Sturm sequences for a spin-1 condensate of eleven atoms

Three boson modes hold 11 atoms with n₊ = n₋, and H = Un₀n₊ + δn₊ + g(a₊†a₋†a₀² + h.c.). Enclose the two lowest levels E₀ and E₁ for
  (a) U = 1, δ = 2, g = 2
  (b) U = 1, δ = −1, g = 1
  (c) U = −2, δ = −3, g = 3
  (d) U = 1, δ = 2, g = 3

Bounds are rounded outwards (lower ones down, upper ones up), and square roots are rounded up. Percentages come from the rounded numbers as printed, and are rounded up.

(a) In the states with n₊ = k, for k = 0 to 5, H is tridiagonal, and the squared element from k to k + 1 is cₖ = g²(k + 1)²(11 − 2k)(10 − 2k). The diagonal is d = (0, 11, 18, 21, 20, 15), and c = (440, 1152, 1512, 1280, 600). With √c ≤ (21, 34, 38.9, 35.8, 24.5), Gershgorin gives E₀ ≥ −54.9. Gaussian elimination writes H − E as a sum of squares, weighted by the pivots q₀ = d₀ − E and qₖ₊₁ = dₖ₊₁ − E − cₖ/qₖ. By Sylvester's law of inertia, as many are negative as there are levels below E. They are exact fractions, shown rounded:
E | pivots (rounded) | levels below E
−44.1 | 44.10, 45.12, 36.57, 23.75, 10.21, 0.36 | 0
−44 | 44.00, 45.00, 36.40, 23.46, 9.44, −4.54 | 1
−19.9 | 19.90, 8.79, −93.17, 57.13, 17.49, 0.60 | 1
−19.8 | 19.80, 8.58, −96.50, 56.47, 17.13, −0.22 | 2
So −44.1 < E₀ < −44 and −19.9 < E₁ < −19.8. E₁ − E₀ is 24.2 to within 0.5%.

(b) The diagonal is d = (0, 8, 12, 12, 8, 0), and c = (110, 288, 378, 320, 150). With √c ≤ (10.5, 17, 19.5, 17.9, 12.3), Gershgorin gives E₀ ≥ −25.4.
E | pivots (rounded) | levels below E
−21 | 21.00, 23.76, 20.88, 14.90, 7.52, 1.05 | 0
−20.9 | 20.90, 23.64, 20.72, 14.65, 7.06, −0.34 | 1
−11 | 11.00, 9.00, −9.00, 65.00, 14.08, 0.34 | 1
−10.9 | 10.90, 8.81, −9.80, 61.48, 13.70, −0.05 | 2
So −21 < E₀ < −20.9 and −11 < E₁ < −10.9. E₁ − E₀ is 10 to within 1.0%.

(c) The diagonal is d = (0, −21, −34, −39, −36, −25), and c = (990, 2592, 3402, 2880, 1350). With √c ≤ (31.5, 51, 58.4, 53.7, 36.8), Gershgorin gives E₀ ≥ −151.1.
E | pivots (rounded) | levels below E
−128 | 128.00, 99.27, 67.89, 38.89, 17.94, 27.76 | 0
−127 | 127.00, 98.20, 66.61, 36.92, 13.00, −1.84 | 1
−77 | 77.00, 43.14, −17.08, 237.19, 28.86, 5.22 | 1
−76 | 76.00, 41.97, −19.75, 209.23, 26.24, −0.46 | 2
So −128 < E₀ < −127 and −77 < E₁ < −76. E₁ − E₀ is 51 to within 2.0%.

(d) The diagonal is d = (0, 11, 18, 21, 20, 15), and c = (990, 2592, 3402, 2880, 1350). With √c ≤ (31.5, 51, 58.4, 53.7, 36.8), Gershgorin gives E₀ ≥ −91.4.
E | pivots (rounded) | levels below E
−75 | 75.00, 72.80, 57.40, 36.73, 16.58, 8.60 | 0
−74 | 74.00, 71.62, 55.81, 34.04, 9.40, −54.60 | 1
−36 | 36.00, 19.50, −78.92, 100.11, 27.23, 1.42 | 1
−35 | 35.00, 17.71, −93.32, 92.45, 23.85, −6.61 | 2
So −75 < E₀ < −74 and −36 < E₁ < −35. E₁ − E₀ is 39 to within 2.6%.